Sums of squares for a spin-½ chain with XIZ, YY and X terms

Each site n ∈ ℤ has a spin ½, with Pauli matrices Xₙ, Yₙ, Zₙ, and

H = Σₙ [XₙZₙ₊₂ + 0.5 YₙYₙ₊₁ + 1.5 Xₙ].

Bound the ground-state energy per site, e, by writing H as a constant plus squares.

Bounds are rounded outwards (lower ones down, upper ones up), but values after ≈ are rounded to the nearest. Gaps come from the printed numbers, unless stated otherwise.

Term by term, e ≥ −3. Anticommuting terms do better: (X₁Z₃ + 0.5Y₂Y₃ + 1.5X₃)² = 3.5, so e ≥ −√3.5 ≥ −1.871.

A square A†A has a nonnegative mean, and a Pauli string's lies in [−1, 1]. Write ≃ for equality once summed over translates.
A = 8 + 6X₃ + Y₂Y₃ + Y₃Y₄ + 4X₁Z₃ + X₃Z₅ has A†A = 119 + 96X₃ + 12Z₅ + 16Y₂Y₃ + 16Y₃Y₄ + 64X₁Z₃ + 2Y₂Y₄ + 16X₃Z₅ ≃ 119 + 96X₁ + 12Z₁ + 32Y₁Y₂ + 80X₁Z₃ + 2Y₁Y₃.
B = 5 − iY₁ + 6X₃ + 3iY₃ + Y₂Y₃ + Y₃Y₄ has B†B = 73 + 60X₃ − 36Z₃ + 10Y₂Y₃ + 10Y₃Y₄ − 6Y₁Y₃ + 2Y₂Y₄ ≃ 73 + 60X₁ − 36Z₁ + 20Y₁Y₂ − 4Y₁Y₃.
The summand of H is then ≃ (1/80) A†A + (1/240) B†B − 43/24 + (1/20) X₁ + (1/60) Y₁Y₂ − (1/120) Y₁Y₃, so e ≥ −43/24 − 1/20 − 1/60 − 1/120 = −28/15 ≈ −1.8667.

Matrix-product states of bond dimension χ give e ≤ −1.786 (χ = 2), −1.79981 (χ = 4) and −1.79984 (χ = 8 to 32). From its unrounded means, the best has ⟨A†A⟩ = 2.31 and ⟨B†B⟩ = 2.32. With their weights these contribute 0.0289 + 0.0097 = 0.0386 to its excess of about 0.0668 over −28/15, and the leftover strings the rest. The best product state found has −1.74250, which puts the correlation energy at about 0.05734. Gaps to −1.79984 below are fractions of that.

A semidefinite program finds the best squares built from all strings, of limited length, in a window of sites, with leftover terms of H bounded by their size:

most factors | most sites spanned | window | strings | e ≥ | gap | time
1 | 1 | 4 | 13 | −1.873 | 128% | 0.01 s
1 | 1 | 12 | 37 | −1.831 | 54% | 0.02 s
2 | 2 | 4 | 40 | −1.847 | 82% | 0.03 s
2 | 2 | 10 | 112 | −1.8081 | 14% | 0.3 s
2 | 3 | 6 | 100 | −1.8015 | 2.9% | 0.2 s
3 | 3 | 4 | 112 | −1.847 | 82% | 0.1 s
3 | 3 | 6 | 208 | −1.8013 | 2.5% | 2 s
2 | 3 | 10 | 184 | −1.79997 | 0.23% | 3 s

So −1.79997 ≤ e ≤ −1.79984. The lower bound comes from the row (2, 3, 10), by a separate certificate that is not printed. The row (2, 3, 6) falls from −1.8015 to −1.8019 when the squares may not use Zₙ anywhere, −1.8018 without Yₙ, −1.8017 without XₙYₙ₊₂, −1.8017 without Xₙ, −1.8016 without XₙZₙ₊₂, −1.8016 without ZₙYₙ₊₁ and −1.8016 without YₙYₙ₊₁. Dropping the identity alone widens its unrounded gap by under 2%. Other strings, which it uses no more than these, were not tested.

uncertified mean | best row's optimum | trial state
XₙZₙ₊₂ | −0.433 | −0.433
YₙYₙ₊₁ | −0.140 | −0.140
Xₙ | −0.865 | −0.865
Zₙ | 0.428 | 0.429
YₙYₙ₊₂ | 0.139 | 0.139